Stark shift of cyclopropenone at 10 kV/cm

Treat cyclopropenone (SMILES O=c1cc1) as a rigid rotor with principal axes a, b and c, ignoring nuclear spin. Its calculated dipole (B3LYP/def2-SVPD) is 4.34 D along the a axis. With no angular momentum about the field, a state is a function of the field's direction n = (x, y, z) in the frame (a, b, c). In GHz, with its rounded rotational constants, a coupling of 0.5034 per D·kV/cm and L = −i n×∇ on the unit sphere,

H = 32 L_x² + 7.78 L_y² + 6.26 L_z² − 21.8x.

Bound its lowest eigenvalue E, and how well 10 kV/cm orients the dipole. All claims are about this model, not about experiment.

Bounds, including derived ones and any figure marked "at least", are rounded outwards (lower ones down, upper ones up). Gaps and percentages come from the printed bounds.

The field term alone gives E ≥ −21.8. To use the kinetic energy, take Barta's bound E ≥ min Hψ/ψ with ψ = exp(k·n). The linear part of this local energy is (14.04k_x − 21.8)x, when k_y = k_z = 0, and the rest is −32(n×k)_x² − 7.78(n×k)_y² − 6.26(n×k)_z². Cancelling the linear part, with k ≈ (1.55, 0, 0), proves E ≥ −18.8. The better choice k = (0.94, 0, 0) has

Hψ/ψ ≈ −8.602x − 5.531y² − 6.874z².

Add 6.88(x² + y² + z² − 1), which is zero, and complete the squares:

6.88(x − 0.6252)² + 1.349y² + 0.005592z² − 9.569.

Done in exact fractions, this gives E ≥ −9.57.

From above, k = (1.14, 0, 0) has |⟨n⟩| = coth 2|k| − 1/(2|k|) = 0.582549, with |k| = 1.14000, and energy (0.582549/1.14000)(7.02·1.14² − 21.8·1.14). Hence E ≤ −8.037.

For a convergent ladder, keep the spherical harmonics up to J, and within the rest replace the field term by its minimum, −21.8. That lowers H and leaves only shell J + 1 coupled; higher shells lie above 6.26(J + 2)(J + 3) − 21.8. At J = 0 the coupled levels solve E = −21.8²/[3(−7.76 − E)], the rest of shell 1 lies at 16.46 and 17.98, and the bound is the least of all these.

J | lower | Ritz (upper) | gap/|E| | time
0 | −18 | 0 | 222% | 8 ms
1 | −8.7 | −7.3 | 17% | 6 ms
2 | −8.110 | −8.083 | 0.33% | 6 ms
3 | −8.10358 | −8.10336 | 0.0027% | 8 ms
4 | −8.1035461 | −8.1035452 | 1.1×10⁻⁵% | 10 ms

So the exponentials miss E by 18% from below and 0.82% from above, and the ladder passes them at J = 1 and J = 2. Second-order perturbation theory, −(21.8²/14.04)/3 = −11.28, is too low by at least 3.1. Harmonic libration about the field, with quanta 16.52 and 18.42, gives half their sum less 21.8, or −4.33, too high by at least 3.7.

E is concave in the field, and its slope against the relative field is −21.8⟨cos⟩, for the angle between dipole and field. At 9.9 and 10.1 kV/cm it is at least −7.97561 and −8.23197, against at most −8.10354 midway. So (−7.97561 + 8.10354)/0.01 ≤ 21.8⟨cos⟩ ≤ (−8.10354 + 8.23197)/0.01, and for cyclopropenone ⟨cos⟩ lies in [0.5868, 0.5892]. The next eigenvalue of this H, 14.04 above E without a field, lies in [17.50491, 17.50494] by the last row's matrices, which is 25.6084 to 25.6085 above it.

Gaps and ratios use the printed bounds unless stated. Intermediate decimals and uncertified values are each rounded from full precision. The comparisons with E use the table's best bounds, which are tighter than the worked exponentials'.